Raising a lower bound a few operators at a time: 8 electrons in 6 orbitals of the molecule [SeH4] with its Se–H5 bond stretched to 3.45 Å, in a state of higher spin

The molecule H₄Se (SMILES [SeH4]), with its Se–H5 bond stretched from 1.47 to 3.45 Å. Bond lengths in Å: Se–H3, Se–H4 1.66. We keep 8 electrons in 6 atom-centred combinations of RHF/def2-SVP orbitals, and freeze the other 30. They are 1 = s(Se), 2 = p(Se), 3 = s(H3), 4 = s(H4), 5 = s(H5), 6 = pz(Se).

Let a_p and b_p remove an up and a down electron from orbital p, and E_pq = a_p†a_q + b_p†b_q. Then H = Σ h_pq E_pq + ½ Σ (pq|rs) (E_pq E_rs − δ_qr E_ps) is defined by these rounded integrals, with h_pq = h_qp and (pq|rs) = (qp|rs) = (rs|pq). Any others are set to zero. That can drop small repulsion integrals, apart from their mean field, which we add to h. With that and the rounding, this H is only a model of the active space. Energies are in millihartree.
h11 = −3121, h22 = −2618, h33 = −2236, h44 = −2236, h55 = −1581, h66 = −2745, h12 = 1, h13 = −150, h14 = −150, h15 = 18, h23 = 18, h24 = 18, h25 = −9, h34 = −51, h35 = 1, h36 = 171, h45 = 1, h46 = −171
(11|11) = 524, (11|22) = 426, (11|33) = 289, (11|44) = 289, (11|55) = 172, (11|66) = 460, (22|22) = 427, (22|33) = 269, (22|44) = 269, (22|55) = 163, (22|66) = 404, (33|33) = 727, (33|44) = 169, (33|55) = 149, (33|66) = 323, (44|44) = 727, (44|55) = 149, (44|66) = 323, (55|55) = 554, (55|66) = 158, (66|66) = 484
(12|12) = 85, (13|13) = 4, (14|14) = 4, (16|16) = 90, (26|26) = 28, (36|36) = 13, (46|46) = 13
(11|12) = −7, (11|13) = 8, (11|14) = 8, (11|15) = −5, (11|25) = 8, (11|36) = 8, (11|46) = −8, (22|12) = 13, (22|13) = 7, (22|14) = 7, (22|15) = −5, (22|25) = 8, (22|36) = 6, (22|46) = −6, (33|12) = −9, (33|13) = −14, (33|14) = 15, (33|15) = −6, (33|16) = −67, (33|23) = −5, (33|34) = −17, (33|35) = 11, (33|36) = −26, (33|45) = −4, (33|46) = −24, (33|56) = 8, (44|12) = −9, (44|13) = 15, (44|14) = −14, (44|15) = −6, (44|16) = 67, (44|24) = −5, (44|34) = −17, (44|35) = −4, (44|36) = 24, (44|45) = 11, (44|46) = 26, (44|56) = −8, (55|12) = −24, (55|15) = −6, (55|35) = 12, (55|45) = 12, (66|12) = 3, (66|13) = 15, (66|14) = 15, (66|15) = −11, (66|25) = 8, (66|35) = −3, (66|36) = 3, (66|45) = −3, (66|46) = −3
(12|15) = 3, (12|25) = 4, (12|36) = 4, (12|46) = −4, (13|16) = 7, (14|16) = −7, (16|23) = 4, (16|24) = −4, (16|26) = 3, (16|36) = 23, (16|46) = 23, (16|56) = −9, (36|46) = 7, (36|56) = −3, (46|56) = −3

Here we take a higher spin than the mean field has, and keep the same orbitals and geometry.

E₀ is the lowest energy of this finite-basis H for 8 electrons with total spin 1. ⟨H⟩ is linear in the moments γ_pq = ⟨E_pq⟩ and Γ(pq|rs) = ⟨E_pq E_rs⟩ − δ_qr γ_ps, the spin-free one- and two-electron reduced density matrices (RDMs). As H is real, we can take the state to be real, with γ_pq = γ_qp and Γ(pq|rs) = Γ(rs|pq) = Γ(qp|sr). Minimizing ⟨H⟩ over all values of the moments that meet a chosen set of necessary conditions is a semidefinite program, and gives a lower bound (the variational 2-RDM method, or bootstrap).

Our operators are the excitations E_pq, the triplet excitations M_pq = √6 b_p†a_q, the singlet pairs S_pq = b_q a_p + b_p a_q, the triplet pairs T_pq = √6 a_q a_p, the hole pairs S† and T†, and c_p = √2 a_p and c†. The square roots only clear fractions. Averaging a state over all directions of its spin leaves γ and Γ unchanged, so we always do so, for trial states too. Then γ and Γ determine the averages of our operators' products. Normal ordering gives
⟨E_pq†E_rs⟩ = δ_pr γ_qs + Γ(qp|rs)
⟨M_pq†M_rs⟩ = 3δ_pr γ_qs − Γ(qp|rs) − 2Γ(qs|rp)
⟨S_pq†S_rs⟩ = Γ(pr|qs) + Γ(ps|qr)
For holes, add 2δ_pq w_rs + 2δ_rs w_pq − δ_ps w_rq − δ_rq w_ps to each Γ(pq|rs), where w = δ − γ.

The N-representability conditions that we impose are:
- Sum rules, two for the number of electrons and one for the total spin: Σ γ_pp = 8, Σ_r Γ(pq|rr) = 7γ_pq and Σ Γ(pq|qp) = −20.
- Box bounds: 0 ≤ γ_pp ≤ 2, 0 ≤ Γ(pp|qq) ≤ 4, and any other γ is within ±1 and Γ within ±2.
- ⟨A†A⟩ ≥ 0 for each single operator A above.
- The square O†O has ⟨O†O⟩ ≥ 0 for every real combination O of the operators in a chosen basis, so that their moment matrix ⟨A†B⟩ is positive semidefinite. It has a block for each type of operator, and the constant 1 counts as type E. Complete blocks give the P (S, T), Q (S†, T†) and G (E, M) conditions.

This H is small enough to diagonalize, so we do that first. To make a trial state, we take the main kets of the exact lowest state, and optimize and round their amplitudes. This trial state, which we don't normalize, gives an upper bound. In its kets, pq creates the singlet pair a_p†b_q† + a_q†b_p†, pp creates a_p†b_p†, and a lone p creates a_p†.
ψ = 50|11 22 66 3 5⟩ + 50|11 22 66 4 5⟩ − 44|11 22 36 4 5⟩ + 44|11 22 46 3 5⟩ + 42|11 22 33 4 5⟩ + 42|11 22 44 3 5⟩ − 22|22 33 44 1 5⟩ − 21|11 22 33 5 6⟩ + 21|11 22 44 5 6⟩ − 20|22 33 46 1 5⟩ − 20|22 34 66 1 5⟩ + 20|22 36 44 1 5⟩ − 16|22 33 66 1 5⟩ − 16|22 44 66 1 5⟩ + 14|11 34 66 2 5⟩ + 13|11 33 44 2 5⟩ + 13|11 33 46 2 5⟩ − 13|11 36 44 2 5⟩ + 9|11 33 66 2 5⟩ + 9|11 44 66 2 5⟩ + 6|16 22 33 4 5⟩ − 6|16 22 44 3 5⟩ − 2|11 55 66 2 3⟩ − 2|11 55 66 2 4⟩ + |11 36 55 2 4⟩ − |11 46 55 2 3⟩ − |22 36 55 1 4⟩
Its energy is U ≈ −12517.001, and its correlation energy, counted from the determinant of its most occupied natural orbitals, is 38. The orbitals hold 1.85, 1.95, 1.05, 1.05, 1.00 and 1.10 electrons. By the gap we mean U minus the lower bound, and by a gain or loss a rise or fall of the lower bound. We also solve with complete blocks beforehand, and use that bound and E₀ to judge our progress and decide when to stop.

We start with the operators that act only within orbitals {3, 6}:
Block E: 1, E33, E36, E63, E66
Block M: M33, M36, M63, M66
Block S: S33, S36, S66
Block S†: S33†, S36†, S66†
Block T: T36
Block T†: T36†
Block c: c3, c6
Block c†: c3†, c6†
The bound is then −16699.

At each step we look for single operators or small groups that would rule out the current minimizer, and shortlist them, mainly by cheap estimates that use ψ. We try each candidate by solving again, and keep the one that raises the bound most per operator. Those that we show or work through are picked afterwards: the winner, and a sample that favours large gains and violations. Choices are made before rounding, and ties or very near ties are broken arbitrarily. Gains, losses and computed bounds follow from the rounded gaps, so a very small gain or loss shows as zero. Moments, matrix entries, weights and other diagnostics are each rounded from unrounded values, so they can disagree in the last digits, or show as zero when small. Numbers are computed in floating point unless they are called proved. Proved bounds are rounded outwards, and the windows between them come from the printed numbers, as do percentages. By the minimizer we mean the optimal moments, taken near their analytic centre if they aren't unique.

In tables, O combines the new operators, and perhaps some already in the basis, so that its square has a negative average at the minimizer.

Step 1. The gap is 4182. We try 32 candidates, and show 7.
The off-diagonal moments that lower the minimizer's energy most, relative to ψ, are Γ(16|33) = 2 (0.08 in ψ; coefficient −134 in ⟨H⟩, counting every term with this moment), Γ(16|44) = −2 (−0.08 in ψ; coefficient 134 in ⟨H⟩) and γ13 = 1 (0.24 in ψ; coefficient −300 in ⟨H⟩).
add | O | ⟨O†O⟩ | in ψ | gain
E16 | E16 − 0.7 E33 | −2.2 | 0.71 | 416
E34 | E34 − 0.8 E33 | −4.0 | 1.0 | 130
M21 | M21 − 0.9 M36 | −10 | 1.3 | 42
M65 | M65 + 0.9 M63 | −13 | 2.3 | 30
S13 | S13 − S33 | −6.4 | 0.85 | 205
S13, S35 | S33 + 0.9 S35 − 0.8 S13 | −15 | 0.9 | 262
S13† | S13† + 0.9 S66† | −6.7 | 0.52 | 150
We keep E16, which moves an electron from pz(Se) to s(Se).

The dual solution is a certificate: it writes ⟨H⟩ as the bound plus nonnegative terms, such as weighted squares. A term's slack is its value in ψ, so the slacks add up to the gap and show where the bound, or ψ, falls short. In a tight certificate, an operator's square can therefore have a large weight only if the operator nearly annihilates ψ. A certificate's split into squares isn't unique, so squares that we quote in different places can come from different splits.

Step 2. The gap is 3766. We try 30 candidates, and show 12.
Slack in each block or other part of the certificate, leaving out any that rounds to zero: box bounds 3390, single operators 263, E 59, M 29, S 6, S† 13, T† 6.
Terms with most slack, taking at most one from each block: 134(2 + Γ(16|44)) has 258; 90(2 + Γ(16|16)) has 180.
(a) The minimizer has Γ(35|66) = 2 (0.01 in ψ; coefficient −6 in ⟨H⟩), Γ(36|65) = 2 (−0.01 in ψ; coefficient −6 in ⟨H⟩), γ35 = −0.57 (0.00 in ψ; coefficient 2 in ⟨H⟩), γ33 = 1, γ55 = 1.03, Γ(33|66) = 0.72, Γ(36|63) = 0.65, Γ(55|66) = 2.02 and Γ(56|65) = −1.02. For O = M65 + 0.9 M63,
⟨O†O⟩ = [3γ55 − 2Γ(55|66) − Γ(56|65)] + 0.81[3γ33 − 2Γ(33|66) − Γ(36|63)] + 1.8[3γ35 − 2Γ(35|66) − Γ(36|65)] = 0.07 + 0.74 − 13.88 = −13.07, against 2.3 in ψ.
Adding M65 would constrain Γ(33|56), Γ(36|65), Γ(36|56) and Γ(35|66), whose box-bound terms have slack 32 + 12 + 12 + 11 = 67. It gains 29. The new minimizer satisfies this square mainly by moving Γ(35|66) from 2 to −0.57.
(b) The minimizer has Γ(16|44) = −2 (−0.08 in ψ; coefficient 134 in ⟨H⟩), Γ(33|44) = 2 (1.07 in ψ), γ44 = 1, γ66 = 1.02, Γ(16|33) = 0.35, Γ(16|61) = −0.92, Γ(33|33) = 0.31 and Γ(44|44) = 0. For O = E16 + E44 − 0.7 E33,
⟨O†O⟩ = [γ66 + Γ(16|61)] + [γ44 + Γ(44|44)] + 0.49[γ33 + Γ(33|33)] + 2Γ(16|44) − 1.4Γ(16|33) − 1.4Γ(33|44) = 0.10 + 1.00 + 0.64 − 4.00 − 0.49 − 2.80 = −5.55, against 0.46 in ψ.
Adding E44 would constrain Γ(16|44) and Γ(36|44), whose box-bound terms have slack 258 + 60 = 318. It gains 477.
Gains from other candidates: E44 and E56 → 584; E44, E56 and E64 → 940; E46 and E64 → 482; M12 → 41; M13 → 104; M46 → 42; M56 → 29; S23† → 30; c4 → 172; c1† and c4† → 307.
We keep E44, which counts the electrons in s(H4). To see why E44 and E33 go together, note that E44|11 22 36 4 5⟩ = E33|11 22 36 4 5⟩. So this ket of ψ is annihilated by E44 − E33. Its square averages to 0.67 in ψ, against 1.4 for E44 alone. The new certificate has E44 in the square of E16 + 0.85 E44 − 0.69 E33 + 0.47 E63 + …, with weight 79, and its cross terms with E44 supply all of the coefficient 134 of Γ(16|44) in ⟨H⟩.

Step 3. The gap is 3289. We try 30 candidates, and show 8.
The minimizer has Γ(44|56) = 2 (0.00 in ψ; coefficient −16 in ⟨H⟩), Γ(33|56) = −2 (0.00 in ψ; coefficient 16 in ⟨H⟩), γ33 = 1, γ44 = 1.01, γ66 = 1, Γ(33|33) = 0.32, Γ(33|44) = 1.01, Γ(44|44) = 0.03 and Γ(56|65) = −0.51. For O = E56 − 0.8 E44 + 0.7 E33,
⟨O†O⟩ = [γ66 + Γ(56|65)] + 0.64[γ44 + Γ(44|44)] + 0.49[γ33 + Γ(33|33)] − 1.6Γ(44|56) + 1.4Γ(33|56) − 1.12Γ(33|44) = 0.49 + 0.67 + 0.65 − 3.20 − 2.80 − 1.13 = −5.32, against 1.0 in ψ.
Adding E56 would constrain Γ(16|65), Γ(33|56), Γ(44|56), Γ(36|65) and Γ(36|56), whose box-bound terms have slack 36 + 32 + 32 + 12 + 12 = 124. It gains 107.
Other candidates:
add | O | ⟨O†O⟩ | in ψ | gain
E64 | E64 − 0.8 E66 + 0.6 E44 | −6.9 | 0.45 | 332
M12 | M12 − 0.9 M63 | −10 | 1.4 | 42
M35 | M35 + M66 | −8.5 | 3.4 | 31
M65 | M63 + M65 | −13 | 2.5 | 27
S13 | S13 − S33 | −6.4 | 0.85 | 108
c4 | c3 − c4 + c6 | −2.9 | 0.23 | 175
c1†, c4† | c1† + 0.7 c3† + 0.7 c4† | −2.8 | 0.25 | 295
We keep E64, which moves an electron from s(H4) to pz(Se). The new certificate has E64 in the square of E44 − 0.92 E33 + 0.88 E16 + 0.5 E64 + …, with weight 52, and its cross terms with E64 supply all of the coefficient 52 of Γ(44|46) in ⟨H⟩.

Step 4. The gap is 2957. We try 29 candidates, and show 15.
(a) The minimizer has Γ(16|64) = −2 (−0.20 in ψ; coefficient 46 in ⟨H⟩), γ44 = 1.00, γ46 = 1, γ66 = 0.97, Γ(16|44) = 0.06, Γ(16|61) = −0.96, Γ(44|44) = 0.01, Γ(44|46) = 0.98 and Γ(46|64) = 0.86. For O = E16 + 0.9 E46 − 0.6 E44,
⟨O†O⟩ = [γ66 + Γ(16|61)] + 0.81[γ66 + Γ(46|64)] + 0.36[γ44 + Γ(44|44)] + 1.8Γ(16|64) − 1.2Γ(16|44) − 1.08[γ46 + Γ(44|46)] = 0.01 + 1.48 + 0.36 − 3.60 − 0.07 − 2.14 = −3.96, against 0.18 in ψ.
Adding E46 would constrain γ46, Γ(16|64) and Γ(46|46), whose box-bound terms have slack 112 + 83 + 29 = 224. It gains 232.
(b) The minimizer has Γ(13|61) = −2 (0.62 in ψ; coefficient 14 in ⟨H⟩), γ33 = 1.03, γ36 = −0.95 and Γ(13|31) = −1.03. For O = E13 + E16,
⟨O†O⟩ = [γ33 + Γ(13|31)] + [γ66 + Γ(16|61)] + 2[γ36 + Γ(13|61)] = 0.00 + 0.01 − 5.90 = −5.89, against 0.13 in ψ.
Adding E13 would constrain Γ(13|33), γ13 and Γ(13|61), whose box-bound terms have slack 105 + 68 + 37 = 210. It gains 262.
(c) The minimizer has Γ(16|42) = 2 (−0.03 in ψ; coefficient −8 in ⟨H⟩) and Γ(16|62) = −2 (−0.06 in ψ; coefficient 6 in ⟨H⟩). For A = M12, B = M64 and C = M66,
⟨A†A⟩ = 3γ22 − 2Γ(11|22) − Γ(12|21) = 0.01
⟨A†B⟩ = −Γ(12|46) − 2Γ(16|42) = −6, ⟨B†B⟩ = 3γ44 − 2Γ(44|66) − Γ(46|64) = 0.21
⟨A†C⟩ = −Γ(12|66) − 2Γ(16|62) = 6, ⟨B†C⟩ = 3γ46 − 3Γ(46|66) = 4.56, ⟨C†C⟩ = 3γ66 − 3Γ(66|66) = 1.97
So O = A + 0.9B − 0.8C has ⟨O†O⟩ = −26, against 1.3 in ψ.
Adding M12 and M64 would constrain γ46, γ34, Γ(12|33), Γ(16|32) and 6 more, whose box-bound terms have slack 112 + 99 + 33 + 16 + 88 = 348. They gain 198, and separately they gain 42 and 133.
Gains from other candidates: E14 → 259; E31 → 155; E56 → 131; E61 → 210; M11, M12 and M64 → 305; M11 and M64 → 217; M12 → 42; M56 → 28; M65 → 27; S34 → 105; S34† → 70; c4 → 203.
We keep E13, which moves an electron from s(H3) to s(Se).

Step 5. The gap is 2695. We try 29 candidates, and show 10.
Slack by part: box bounds 2469, single operators 115, E 50, M 46, S 4, S† 6, T† 5.
(a) The minimizer has Γ(16|32) = −2 (0.03 in ψ; coefficient 8 in ⟨H⟩), Γ(12|36) = −2 (−0.06 in ψ; coefficient 8 in ⟨H⟩), γ22 = 2, γ33 = 1.11, Γ(11|22) = 3.68, Γ(12|21) = −1.84, Γ(33|66) = 0.68 and Γ(36|63) = 0.62. For O = M12 − 0.9 M63,
⟨O†O⟩ = [3γ22 − 2Γ(11|22) − Γ(12|21)] + 0.81[3γ33 − 2Γ(33|66) − Γ(36|63)] + 1.8[Γ(12|36) + 2Γ(16|32)] = 0.48 + 1.09 − 10.80 = −9.23, against 1.4 in ψ.
Adding M12 would constrain Γ(12|33), Γ(16|32), Γ(12|36), Γ(12|63) and 2 more, whose box-bound terms have slack 33 + 16 + 16 + 16 + 25 = 106. It gains 42.
(b) The minimizer has γ11 = 1.84 and γ66 = 0.91. For O = M21 − 0.9 M36,
⟨O†O⟩ = [3γ11 − 2Γ(11|22) − Γ(12|21)] + 0.81[3γ66 − 2Γ(33|66) − Γ(36|63)] + 1.8[Γ(12|36) + 2Γ(16|32)] = 0.00 + 0.61 − 10.80 = −10.19, against 1.3 in ψ.
Adding M21 would constrain Γ(12|33), Γ(16|32), Γ(12|36), Γ(12|63) and 2 more, whose box-bound terms have slack 33 + 16 + 16 + 16 + 25 = 106. It gains 42.
(c) The minimizer has Γ(46|46) = −2 (0.19 in ψ; coefficient 13 in ⟨H⟩), Γ(36|64) = −1.75 (−0.48 in ψ; coefficient 14 in ⟨H⟩), Γ(36|46) = −1.37 (−0.21 in ψ; coefficient 14 in ⟨H⟩), γ44 = 1.14 and Γ(46|64) = 0.40. For O = E46 + 0.9 E64 + 0.8 E36,
⟨O†O⟩ = [γ66 + Γ(46|64)] + 0.81[γ44 + Γ(46|64)] + 0.64[γ66 + Γ(36|63)] + 1.8Γ(46|46) + 1.6Γ(36|64) + 1.44Γ(36|46) = 1.31 + 1.25 + 0.98 − 3.60 − 2.80 − 1.97 = −4.83, against 2.0 in ψ.
Adding E46 would constrain γ46, Γ(16|64) and Γ(46|46), whose box-bound terms have slack 109 + 83 + 29 = 221. It gains 220.
Gains from other candidates: E14 → 183; E34 → 107; E35 → 60; M64 → 92; M65 → 27; S34 → 83; c4 → 177.
We keep E46, which moves an electron from pz(Se) to s(H4).

Step 6. The gap is 2475. We try 30 candidates, and show 12.
(a) The minimizer has Γ(16|32) = −2 (0.03 in ψ; coefficient 8 in ⟨H⟩), Γ(12|36) = −2 (−0.06 in ψ; coefficient 8 in ⟨H⟩), γ22 = 1.98, γ33 = 1.15, Γ(11|22) = 3.61, Γ(12|21) = −1.81, Γ(33|66) = 0.93 and Γ(36|63) = 0.38. For O = M12 − 0.9 M63,
⟨O†O⟩ = [3γ22 − 2Γ(11|22) − Γ(12|21)] + 0.81[3γ33 − 2Γ(33|66) − Γ(36|63)] + 1.8[Γ(12|36) + 2Γ(16|32)] = 0.53 + 0.98 − 10.80 = −9.29, against 1.4 in ψ.
Adding M12 would constrain Γ(12|33), Γ(16|32), Γ(12|36), Γ(12|63) and 2 more, whose box-bound terms have slack 33 + 16 + 16 + 16 + 25 = 106. It gains 41.
(b) The minimizer has Γ(14|61) = 2 (−0.62 in ψ; coefficient −14 in ⟨H⟩), γ44 = 1.02, γ46 = 0.86, γ66 = 1.02, Γ(14|41) = −1.02 and Γ(16|61) = −0.85. For O = E14 − E16,
⟨O†O⟩ = [γ44 + Γ(14|41)] + [γ66 + Γ(16|61)] − 2[γ46 + Γ(14|61)] = 0.00 + 0.17 − 5.72 = −5.55, against 0.13 in ψ.
Adding E14 would constrain Γ(14|44), γ14, γ34 and Γ(14|61), whose box-bound terms have slack 105 + 68 + 61 + 37 = 271. It gains 222.
Gains from other candidates: E12 and E21 → 319; E21 → 137; E53 → 63; E56 → 147; E61 → 198; M65 → 26; S34 → 90; S12† and S22† → 146; S23† → 30; c1† and c4† → 216.
We keep E14, which moves an electron from s(H4) to s(Se). The new certificate has E14 in the square of E14 − 0.15 E44 − 0.05 E16 − 0.66 + …, with weight 143, and its cross terms with E14 supply −188 of the coefficient −300 of γ14 in ⟨H⟩.

Step 7. The gap is 2253. We try 30 candidates, and show 8.
Terms with most slack: 90(2 + Γ(16|16)) has 180; 85(2 + Γ(12|12)) has 170.
(a) The minimizer has Γ(33|56) = −2 (0.00 in ψ; coefficient 16 in ⟨H⟩), Γ(44|56) = 2 (0.00 in ψ; coefficient −16 in ⟨H⟩), γ33 = 1.13, γ44 = 1.12, γ66 = 1.14, Γ(33|33) = 0.42, Γ(33|44) = 1.24, Γ(44|44) = 0.33 and Γ(56|65) = −1. For O = E56 + 0.7 E33 − 0.7 E44,
⟨O†O⟩ = [γ66 + Γ(56|65)] + 0.49[γ33 + Γ(33|33)] + 0.49[γ44 + Γ(44|44)] + 1.4Γ(33|56) − 1.4Γ(44|56) − 0.98Γ(33|44) = 0.14 + 0.76 + 0.71 − 2.80 − 2.80 − 1.22 = −5.21, against 0.94 in ψ.
Adding E56 would constrain Γ(16|65), Γ(33|56), Γ(44|56), Γ(36|65) and 3 more, whose box-bound terms have slack 36 + 32 + 32 + 12 + 36 = 148. It gains 148.
(b) The minimizer has Γ(26|26) = −2 (0.00 in ψ; coefficient 28 in ⟨H⟩), γ22 = 1.88, Γ(22|22) = 1.76 and Γ(66|66) = 0.58. For O = S22† + 0.9 S66†,
⟨O†O⟩ = [4 − 4γ22 + 2Γ(22|22)] + 0.81[4 − 4γ66 + 2Γ(66|66)] + 3.6Γ(26|26) = 0.00 + 0.49 − 7.20 = −6.71, against 0.51 in ψ.
Adding S22† would constrain Γ(26|26), whose box-bound term has slack 56. It gains 56.
(c) The minimizer has Γ(13|16) = −2 (0.00 in ψ; coefficient 14 in ⟨H⟩) and Γ(14|16) = 2 (0.00 in ψ; coefficient −14 in ⟨H⟩). For A = E61, B = E13 and C = E14,
⟨A†A⟩ = γ11 + Γ(16|61) = 0.86
⟨A†B⟩ = Γ(13|16) = −2, ⟨B†B⟩ = γ33 + Γ(13|31) = 0.52
⟨A†C⟩ = Γ(14|16) = 2, ⟨B†C⟩ = γ34 + Γ(13|41) = 0.51, ⟨C†C⟩ = γ44 + Γ(14|41) = 0.52
So O = A + 0.8B − 0.8C has ⟨O†O⟩ = −5.5, against 0.92 in ψ.
Adding E61 would constrain Γ(16|16), Γ(13|16) and Γ(14|16), whose box-bound terms have slack 180 + 28 + 28 = 236. It gains 215.
Gains from other candidates: E12 → 117; M12 → 40; M65 → 26; S34 → 78; S11† → 210.
We keep E61, which moves an electron from s(Se) to pz(Se). The new certificate has E61 in the square of E16 + 0.58 E61 + 0.33 E36 + 0.58 + …, with weight 77, and its cross terms with E61 supply all of the coefficient 90 of Γ(16|16) in ⟨H⟩.

Step 8. The gap is 2038. We try 30 candidates, and show 8.
(a) The minimizer has Γ(16|65) = 2 (0.00 in ψ; coefficient −18 in ⟨H⟩), γ15 = 1 (0.00 in ψ; coefficient 36 in ⟨H⟩), γ11 = 1.74, γ55 = 1, Γ(16|61) = −0.82 and Γ(56|65) = −1. For O = E65 − 0.9 E61,
⟨O†O⟩ = [γ55 + Γ(56|65)] + 0.81[γ11 + Γ(16|61)] − 1.8[γ15 + Γ(16|65)] = 0.00 + 0.75 − 5.40 = −4.65, against 1.2 in ψ.
Adding E65 would constrain Γ(16|65), Γ(16|56), γ15, Γ(33|56) and 5 more, whose box-bound terms have slack 36 + 36 + 34 + 32 + 80 = 218. It gains 195.
(b) The minimizer has Γ(26|26) = −2 (0.00 in ψ; coefficient 28 in ⟨H⟩), γ22 = 1.85, γ66 = 1.08, Γ(22|22) = 1.70 and Γ(66|66) = 0.53. For O = S22† + 0.9 S66†,
⟨O†O⟩ = [4 − 4γ22 + 2Γ(22|22)] + 0.81[4 − 4γ66 + 2Γ(66|66)] + 3.6Γ(26|26) = 0.00 + 0.60 − 7.20 = −6.60, against 0.51 in ψ.
Adding S22† would constrain Γ(26|26), whose box-bound term has slack 56. It gains 56.
Gains from other candidates: E12, E21 and E52 → 363; M12 → 40; M13 → 83; M65 → 26; S34 → 80; c1† and c4† → 186.
We keep E65, which moves an electron from s(H5) to pz(Se).

Step 9. The gap is 1843. We try 30 candidates, and show 9.
(a) The minimizer has Γ(12|12) = −2 (0.00 in ψ; coefficient 85 in ⟨H⟩), Γ(12|36) = −2 (−0.06 in ψ; coefficient 8 in ⟨H⟩), Γ(12|63) = −2 (−0.06 in ψ; coefficient 8 in ⟨H⟩), γ11 = 1.74, γ22 = 1.85, γ66 = 1.08, Γ(12|21) = −1.62 and Γ(36|63) = 0.24. For O = E12 + E21 + 0.8 E36,
⟨O†O⟩ = [γ22 + Γ(12|21)] + [γ11 + Γ(12|21)] + 0.64[γ66 + Γ(36|63)] + 2Γ(12|12) + 1.6Γ(12|63) + 1.6Γ(12|36) = 0.23 + 0.12 + 0.84 − 4.00 − 3.20 − 3.20 = −9.21, against 0.74 in ψ.
Adding E12 and E21 would constrain Γ(12|12), Γ(12|33), Γ(12|44), γ23 and 6 more, whose box-bound terms have slack 170 + 33 + 33 + 31 + 106 = 373. They gain 309, and separately they gain 118 and 122.
(b) The minimizer has Γ(16|32) = −2 (0.03 in ψ; coefficient 8 in ⟨H⟩), γ33 = 1.17, Γ(11|22) = 3.20 and Γ(33|66) = 1.01. For O = M12 − M63,
⟨O†O⟩ = [3γ22 − 2Γ(11|22) − Γ(12|21)] + [3γ33 − 2Γ(33|66) − Γ(36|63)] + 2[Γ(12|36) + 2Γ(16|32)] = 0.77 + 1.25 − 12.00 = −9.98, against 1.7 in ψ.
Adding M12 would constrain Γ(12|33), Γ(16|32), Γ(12|36), Γ(12|63) and 2 more, whose box-bound terms have slack 33 + 16 + 16 + 16 + 25 = 106. It gains 40.
(c) The minimizer has Γ(33|35) = −2 (0.00 in ψ; coefficient 22 in ⟨H⟩) and Γ(35|44) = 2 (0.00 in ψ; coefficient −8 in ⟨H⟩). For A = E35, B = E33 and C = E44,
⟨A†A⟩ = γ55 + Γ(35|53) = 0.07
⟨A†B⟩ = γ35 + Γ(33|35) = −2.57, ⟨B†B⟩ = γ33 + Γ(33|33) = 1.65
⟨A†C⟩ = Γ(35|44) = 2, ⟨B†C⟩ = Γ(33|44) = 1.35, ⟨C†C⟩ = γ44 + Γ(44|44) = 1.53
So O = A + 0.7B − 0.6C has ⟨O†O⟩ = −5.7, against 0.54 in ψ.
Adding E35 would constrain Γ(33|35), Γ(35|44) and Γ(35|66), whose box-bound terms have slack 46 + 14 + 10 = 70. It gains 72.
Gains from other candidates: E21 → 122; E43 → 149; M21 → 37; S34 → 79; c4 → 72; c1† and c4† → 185.
We keep E12 and E21.

Step 10. The gap is 1534. We try 30 candidates, and show 7.
Slack by part: box bounds 1163, single operators 120, E 232, M 7, S 1, S† 1, T† 10.
Terms with most slack: 40(2 + Γ(12|22)) has 84; the square of E13 + 0.85 E14 + 0.51 E44 − 2.71 + … with weight 55 has 79; 34(2 − Γ(33|34)) has 67.
(a) The minimizer has Γ(12|55) = 2 (0.09 in ψ; coefficient −48 in ⟨H⟩), γ11 = 1.73, γ22 = 1.78, γ55 = 1, Γ(12|12) = −0.04, Γ(12|21) = −1.51 and Γ(55|55) = 0. For O = E55 − 0.8 E12 − 0.8 E21,
⟨O†O⟩ = [γ55 + Γ(55|55)] + 0.64[γ22 + Γ(12|21)] + 0.64[γ11 + Γ(12|21)] − 3.2Γ(12|55) + 1.28Γ(12|12) = 1.00 + 0.17 + 0.14 − 6.40 − 0.05 = −5.14, against 0.85 in ψ.
Adding E55 would constrain Γ(12|55), Γ(13|55) and Γ(14|55), whose box-bound terms have slack 65 + 28 + 28 = 121. It gains 181.
(b) The minimizer has Γ(23|33) = 2 (−0.10 in ψ; coefficient −10 in ⟨H⟩), γ23 = −1 (−0.14 in ψ; coefficient 36 in ⟨H⟩), γ33 = 1.22, Γ(22|33) = 2.21, Γ(23|32) = −1.22 and Γ(33|33) = 0.54. For O = M32 + M33,
⟨O†O⟩ = [3γ22 − 2Γ(22|33) − Γ(23|32)] + [3γ33 − 3Γ(33|33)] + 2[3γ23 − 3Γ(23|33)] = 2.14 + 2.04 − 18.00 = −13.82, against 4.7 in ψ.
Adding M32 would constrain γ23 and Γ(23|33), whose box-bound terms have slack 31 + 21 = 52. It gains 23.
Gains from other candidates: E23 → 82; E54 → 63; S34 → 74; S34 and S35 → 114; S23† → 30.
We keep E55, which counts the electrons in s(H5). The new certificate has E55 in the square of E55 − 0.61 E66 − 0.22 E63 − 0.2 + …, with weight 111.

Step 11. The gap is 1353. We try 29 candidates, and show 9.
(a) The minimizer has Γ(33|35) = −2 (0.00 in ψ; coefficient 22 in ⟨H⟩) and Γ(35|44) = 2 (0.00 in ψ; coefficient −8 in ⟨H⟩). For A = E35, B = E33 and C = E44,
⟨A†A⟩ = γ55 + Γ(35|53) = 0.02
⟨A†B⟩ = γ35 + Γ(33|35) = −2.57, ⟨B†B⟩ = γ33 + Γ(33|33) = 1.68
⟨A†C⟩ = Γ(35|44) = 2, ⟨B†C⟩ = Γ(33|44) = 1.30, ⟨C†C⟩ = γ44 + Γ(44|44) = 1.45
So O = A + 0.7B − 0.6C has ⟨O†O⟩ = −5.7, against 0.54 in ψ.
Adding E35 would constrain Γ(35|55), Γ(33|35), Γ(35|44) and Γ(35|66), whose box-bound terms have slack 50 + 46 + 14 + 10 = 120. It gains 120.
(b) The minimizer has Γ(44|45) = −2 (0.00 in ψ; coefficient 22 in ⟨H⟩) and Γ(33|45) = 2 (0.00 in ψ; coefficient −8 in ⟨H⟩). For A = E45, B = E44 and C = E33,
⟨A†A⟩ = γ55 + Γ(45|54) = 0.02
⟨A†B⟩ = γ45 + Γ(44|45) = −2.57, ⟨B†B⟩ = γ44 + Γ(44|44) = 1.45
⟨A†C⟩ = Γ(33|45) = 2, ⟨B†C⟩ = Γ(33|44) = 1.30, ⟨C†C⟩ = γ33 + Γ(33|33) = 1.68
So O = A + 0.7B − 0.6C has ⟨O†O⟩ = −5.8, against 0.54 in ψ.
Adding E45 would constrain Γ(45|55), Γ(44|45), Γ(33|45) and Γ(45|66), whose box-bound terms have slack 50 + 46 + 14 + 10 = 120. It gains 121.
Gains from other candidates: M32 → 23; M65 → 14; S34 → 75; S45 and S55 → 48; S23† → 30; T16† → 78; c1† and c4† → 182.
We keep E45, which moves an electron from s(H5) to s(H4).

Step 12. The gap is 1232. We try 30 candidates, and show 7.
Off the diagonal, the energy is lowered most by γ14 = 0.71 (0.24 in ψ; coefficient −300 in ⟨H⟩), γ13 = 0.71 (0.24 in ψ; coefficient −300 in ⟨H⟩) and γ34 = 1 (0.15 in ψ; coefficient −102 in ⟨H⟩).
add | O | ⟨O†O⟩ | in ψ | gain
E22 | E12 − E14 + E21 + E22 | −7.0 | 3.7 | 89
E35 | E35 + 0.7 E33 − 0.6 E44 | −5.7 | 0.54 | 117
M11, M21, M25 | M11 + M21 − M25 | −34 | 0.2 | 126
M32 | M32 + M33 | −14 | 4.7 | 22
S34 | S34 − 0.9 S33 | −6.1 | 0.87 | 75
S23† | S23† − S33† | −12 | 0.4 | 29
T16† | T16† + T36† | −2.5 | 0.12 | 79
We keep E35, which moves an electron from s(H5) to s(H3).

Step 13. The gap is 1115. We try 32 candidates, and show 9.
Terms with most slack: the square of E13 + 0.85 E14 + 0.24 E33 − 1.89 + … with weight 69 has 78; 40(2 − Γ(11|12)) has 76; 81(1 − γ34) has 68.
add | O | ⟨O†O⟩ | in ψ | gain
E11 | E12 + E21 − 0.8 E11 | −4.5 | 2.1 | 90
E22 | E12 − E14 + E22 + 0.9 E21 | −6.7 | 3.6 | 90
E25 | E25 − 0.7 E55 + 0.7 E66 | −5.2 | 0.19 | 99
M11, M21, M25 | M11 + M21 − M25 | −34 | 0.2 | 125
M12 | M12 − 0.9 M63 | −5.6 | 1.4 | 26
M32 | M32 + M33 | −14 | 4.7 | 23
S34 | S34 − 0.9 S33 | −6.1 | 0.87 | 78
S16† | S16† + 0.9 S33† | −2.0 | 0.22 | 51
c1†, c4† | c1† + 0.9 c3† + 0.9 c4† | −2.5 | 0.57 | 187
We keep E25, which moves an electron from s(H5) to p(Se). Since E25 puts an electron into the nearly full p(Se), it nearly annihilates ψ, and its square averages to only 0.0005 there. The new certificate has E25 in the square of E25 − 0.18 E33 + 0.09 E12 + 1.08 + …, with weight 44, and its cross terms with E25 supply all of the coefficient 8 of Γ(12|52) in ⟨H⟩.

Step 14. The gap is 1016. We try 29 candidates, and show 10.
add | O | ⟨O†O⟩ | in ψ | gain
E15 | E15 + 0.9 E12 | −4.3 | 0.13 | 81
E34 | E34 − 0.8 E33 | −3.6 | 1.0 | 149
E43 | E43 − 0.8 E44 | −3.7 | 1.0 | 147
M32 | M32 + M33 | −14 | 4.7 | 23
S34 | S34 − 0.9 S33 | −6.2 | 0.87 | 80
S22† | S22† + 0.9 S66† | −6.6 | 0.51 | 56
S23† | S23† − S33† | −12 | 0.4 | 30
S34† | S34† − 0.9 S33† | −3.3 | 1.1 | 73
T16† | T16† + T36† | −2.5 | 0.12 | 87
c4 | c3 − c4 + 0.9 c6 | −1.6 | 0.29 | 79
We keep E34, which moves an electron from s(H4) to s(H3). The new certificate has E34 in the square of E34 − 0.22 E33 − 0.22 E44 − 0.32, with weight 78, and its cross terms with E34 supply all of the coefficient −34 of Γ(33|34) in ⟨H⟩.

Steps 15 to 38, showing only what we keep:
step | gap | add | O | ⟨O†O⟩ | in ψ | gain
15 | 867 | E11 | E12 + 0.9 E21 − 0.8 E11 | −4.1 | 2.1 | 96
16 | 771 | E43 | E43 − 0.9 E44 + 0.5 E46 | −2.4 | 0.36 | 93
17 | 678 | E31 | E13 + E31 − 0.6 E33 | −4.8 | 0.73 | 116
18 | 562 | E41 | E14 + 0.9 E41 | −2.5 | 0.81 | 94
19 | 468 | E15 | E12 + E15 | −4.6 | 0.15 | 80
20 | 388 | S22† | S22† + 0.9 S66† | −6.7 | 0.51 | 55
21 | 333 | E24 | E16 − E24 | −3.8 | 0.23 | 53
22 | 280.3 | E23 | E16 + E23 | −3.8 | 0.23 | 54.3
23 | 226.0 | M44 | M66 + 0.9 M63 + 0.8 M44 | −2.2 | 0.54 | 44.6
24 | 181.4 | M14 | M14 + 0.5 M36 + 0.4 M33 + 0.4 M44 | −0.68 | 0.093 | 23.0
25 | 158.4 | E26 | E16 + E26 | −3.7 | 0.03 | 22.8
26 | 135.6 | E53, E54, E56 | E56 + 0.8 E53 − 0.8 E54 | −2.2 | 0.03 | 51.8
27 | 83.8 | S11† | S11† + 0.7 S66† | −0.47 | 0.31 | 13.6
28 | 70.2 | E42 | E45 + 0.8 E42 + 0.7 E12 + 0.5 E65 | −0.53 | 0.41 | 8.7
29 | 61.5 | E32 | E12 + 0.6 E32 + 0.4 E42 + 0.3 E35 | −0.22 | 0.10 | 6.9
30 | 54.6 | E62 | E62 − 0.6 E32 + 0.6 E42 | −0.35 | 0.085 | 6.3
31 | 48.3 | M13, M46, M64 | M46 + 0.9 M66 − 0.8 M64 − 0.7 M13 | −1.0 | 0.84 | 15.6
32 | 32.7 | E51 | E55 − 0.5 E11 − 0.4 E51 + 0.3 E53 + 0.3 E54 | −0.075 | 0.10 | 4.2
33 | 28.46 | E52 | E55 + 0.3 E52 + 0.3 E53 + 0.3 E54 − 0.2 E51 − 0.9 | −0.054 | 0.044 | 3.34
34 | 25.12 | M43 | M46 + 0.8 M43 − 0.5 M44 + 0.4 M13 | −0.11 | 0.13 | 2.65
35 | 22.47 | M34 | M36 − 0.8 M34 + 0.5 M33 − 0.4 M14 | −0.084 | 0.13 | 2.36
36 | 20.11 | M26 | M26 − 0.9 M13 + 0.9 M14 | −0.083 | 0.081 | 1.13
37 | 18.98 | M16, M61 | M16 + 0.8 M13 − 0.8 M14 − 0.2 M61 | −0.19 | 0.11 | 1.87
38 | 17.11 | S46† | S11† + 0.7 S66† − 0.4 S33† + 0.3 S46† | −0.040 | 0.022 | 0.70

With 44 operators added, the bound is −12533.41 and the gap is 16.41. We stop here to keep the program small.

If a square averages to −v at the minimizer, forcing it up to zero should raise the bound by about kv²/2, where k is its stiffness. A new operator often gains more than that, since it allows other squares too. One extra solve gives the stiffness of every square: 1/k = gᵀ(∇²Φ)⁻¹g, where g is the gradient of that average with respect to the independent moments, and Φ = −μ Σ log det is the interior-point solver's barrier, summed over the blocks and scalar inequalities, at the central path's point with μ = gap/200. These estimates can be a poor guide, so we leave them out at steps where box bounds account for much of the gap.

To judge what completing one block would gain, we can add up kv²/2 over the negative eigenvectors that it would have at the last minimizer:
block | lowest eigenvalue | Σ kv²/2 | gain
E | 0 | 0 | 0.00
M | −0.13 | 2.1 | 3.53
S | −0.037 | 0.22 | 0.54
S† | −0.14 | 1.0 | 5.34
T | −0.014 | 0.05 | 0.05
T† | −0.015 | 0.30 | 0.64
Completing every block, which gives all of P, Q and G, would leave a gap of 7.22. Adding the T1 and T2 conditions as well, ⟨O†O + OO†⟩ ≥ 0 for every cubic O, would leave 1.984.

To see which of the first 18 choices still matter, we take each out of the final basis in turn:
operators | gain when added | loss if removed now
E16 | 416 | 43.1
E44 | 477 | 324
E64 | 332 | 32.8
E13 | 262 | 19.8
E46 | 220 | 16.8
E14 | 222 | 30.1
E61 | 215 | 2.23
E65 | 195 | 20.7
E12, E21 | 309 | 262.5
E55 | 181 | 364
E45 | 121 | 17.3
E35 | 117 | 17.2
E25 | 99 | 16.7
E34 | 149 | 2.63
E11 | 96 | 89.0
E43 | 93 | 3.37
E31 | 116 | 2.97
E41 | 94 | 10.77

The sum-of-squares certificate for the conditions that we chose, rounded to rational numbers and verified in exact arithmetic, proves E₀ ≥ −12533.42. These are some of its main squares:
weight | operator | slack
286 | E44 + 0.37 E16 + 0.34 E64 − 1.04 + … | 1.8
264 | E33 − 0.35 E16 − 0.32 E63 − 1.17 + … | 1.6
48 | M14 + 0.43 M34 − 0.3 M66 + 0.27 M44 + … | 1.2
44 | M13 + 0.42 M43 − 0.36 M66 + 0.28 M33 + … | 1.3
15 | M66 + 0.74 M46 − 0.71 M36 − 0.41 M64 + … | 1.0
13 | M16 − 0.72 M33 + 0.7 M44 + 0.61 M64 + … | 1.2

With the trial state, we have proved −12533.42 ≤ E₀ ≤ −12517.00, a window of 16.42, or 43% of ψ's correlation energy. Our earlier diagonalization gave E₀ ≈ −12518.77, so the lower bound is off by 14.65 and the upper by 1.77.